The Hartree–Fock weight in SnSe, from energy moments

SnSe has a bond of 2.35 Å, with z pointing from Sn to Se. Ĥ is the Coulomb Hamiltonian of 10 electrons (46 more are frozen) in 8 orbitals: 10σ² 11σ² 12σ² 6π⁴ of Hartree–Fock (RHF) in def2-TZVP (whose core potential replaces a further 28 electrons, not counted in the labels), and the span of their 3 most occupied MP2 natural virtuals. Its rounded integrals define a finite-basis problem, not the continuum one. Energies are in mEh, with totals counted from E(RHF) = −2613.252 Eh. The Fock levels are 10σ −845, 11σ −541, 12σ −344, 6π −331, 7π 96 and 13σ 284. Percentages are uncertified weights of vectors in excitations i → a of the RHF determinant (only the largest are listed).

ψ is the lowest of 328 ¹A₁ states (in C₂v), with energy E₀. Bound w = |⟨Φ|ψ⟩|², for the RHF determinant Φ, from its Lanczos coefficients a_k (diagonal) and b_k, which encode its energy moments, and a sharp floor under the second level. Bounds are rounded outwards. Widths are taken from the printed bounds; other table entries, intermediate steps and diagnostics use unrounded values.

As exceptions, (V/D)², the share of the variance and the share of the slack come from the printed numbers.

The second ¹A₁ level (93% 6π → 7π), rounded down, is β = 129. A verified Cholesky factorization of Ĥ − β plus a rank-one term proves that only ψ lies below it (this step needs the whole matrix, and is not timed below). So w is Φ's whole weight below 129. These are the heaviest excitations in ψ, each with the norm V and mean energy D of its part of ĤΦ, and the first-order weight (V/D)² (all uncertified):
excitation | coupling V | energy D | (V/D)² | weight in ψ
6π² → 7π² | 138 | 668 | 0.043 | 0.035
12σ 6π → 7π 13σ | 134 | 807 | 0.028 | 0.016
11σ² → 7π² | 70 | 837 | 0.0070 | 0.0051
12σ² → 13σ² | 66 | 807 | 0.0067 | 0.0035
6π → 7π | 0 | – | 0 | 0.0033

Their V² make up 77% of the variance, b₁² = 245.67². With a₁ = 0, Cantelli's inequality gives w ≥ 129²/(129² + 245.67²) ≈ 0.216. Next, a₂ = 1067.56, so the Ritz values are 533.78 ∓ √(533.78² + 245.67²) = −53.82 and 1121.38. As E₀ is below the first, averaging (Ĥ − 1121.38)² in Φ gives w ≤ (245.67² + 1121.38²)/1175.20² ≈ 0.955 (Gauss). For the other side, the pivots of the Lanczos matrix minus β start from d₁ = −129, with d₂ = 1067.56 − 129 + 245.67²/129 = 1406.4. Closing the chain with a* = β + b₂²/d₂ = 129 + 509.66²/1406.4 = 313.7 makes β an eigenvalue, with the levels −107.9, 129 and 1360.1 (Gauss–Radau) and the lowest eigenvector (1, −0.4392, 0.5310). No spectrum with these moments has less weight below β (Chebyshev–Markov–Stieltjes), so w ≥ 1/(1 + 0.4392² + 0.5310²) ≈ 0.678.

Repeating this for 10 steps (0.5 ms to find a_k and b_k), the lowest levels also enclose E₀ (Lehmann, Ritz). The last column uses the uncertified w = 0.92554:
k | a_k | b_k | d_k | a* | E₀ ≥ | E₀ ≤ | w ≥ | w ≤ | width/(1 − w)
1 | 0 | 246 | −129 | −339 | −467.9 | 0 | 0.216 | 1 | 11
2 | 1068 | 510 | 1406 | 314 | −108.0 | −53.8 | 0.678 | 0.955 | 3.7
3 | 1823 | 799 | 1510 | 551 | −71.8 | −60.9 | 0.860 | 0.939 | 1.1
4 | 2119 | 1065 | 1568 | 853 | −65.7 | −62.4 | 0.905 | 0.933 | 0.38
5 | 2106 | 1087 | 1253 | 1072 | −64.3 | −63.0 | 0.917 | 0.930 | 0.17
6 | 2160 | 831 | 1089 | 763 | −63.77 | −63.34 | 0.9223 | 0.9276 | 0.071
7 | 1661 | 773 | 899 | 794 | −63.62 | −63.46 | 0.9242 | 0.9265 | 0.031
8 | 1679 | 826 | 886 | 900 | −63.567 | −63.508 | 0.92494 | 0.92589 | 0.013
9 | 2006 | 874 | 1106 | 820 | −63.546 | −63.524 | 0.92528 | 0.92567 | 0.0052
10 | 1867 | 732 | 1048 | 640 | −63.5363 | −63.5299 | 0.92544 | 0.92558 | 0.0019

At k = 3, 83% of the slack is in the lower bound, whose spectrum puts 0.092 at 129. The true second level has no weight, and the heaviest excited levels have 0.0074 at 204 (65% 6π → 7π), 0.0072 at 657 (34% 12σ² → 13σ²) and 0.012 at 851 (23% 12σ 6π → 7π 13σ), uncertified. Lowering β to 33 or −25 would leave w ≥ 0.710 or 0.297. Knowing E₀ = −63.53 would give Eckart's w ≥ 129/192.53 ≈ 0.670, and Gordon's w ≤ 1/(1 + (63.53/245.67)²) ≈ 0.938, and then [0.891, 0.930] at k = 2, [0.9180, 0.9277] at k = 3 and [0.9228, 0.9264] at k = 4.

Varying Sn–Se, with new orbitals each time:
Sn–Se | b₁ | a₂ | b₂ | β | w ≥ (Cantelli) | w at k = 2 | w later | heaviest excitation
2.00 Å | 240 | 1213 | 501 | 206 | 0.424 | [0.827, 0.965] | [0.9462, 0.9499] at k = 5 | 2.5% 6π² → 7π²
2.35 Å | 246 | 1068 | 510 | 129 | 0.216 | [0.678, 0.955] | [0.9242, 0.9265] at k = 7 | 3.5% 6π² → 7π²
2.70 Å | 248 | 942 | 526 | 65 | 0.064 | [0.442, 0.943] | [0.8856, 0.8905] at k = 8 | 4.3% 6π² → 7π²
3.20 Å | 222 | 814 | 502 | 39 | 0.029 | [0.320, 0.939] | [0.8136, 0.8166] at k = 11 | 5.8% 12σ 6π → 13σ 7π
3.80 Å | 165 | 832 | 399 | 49 | 0.081 | [0.499, 0.965] | [0.8060, 0.8092] at k = 12 | 5.7% 6π 12σ → 13σ 7π

So w falls at each step from 2.00 Å to 3.80 Å.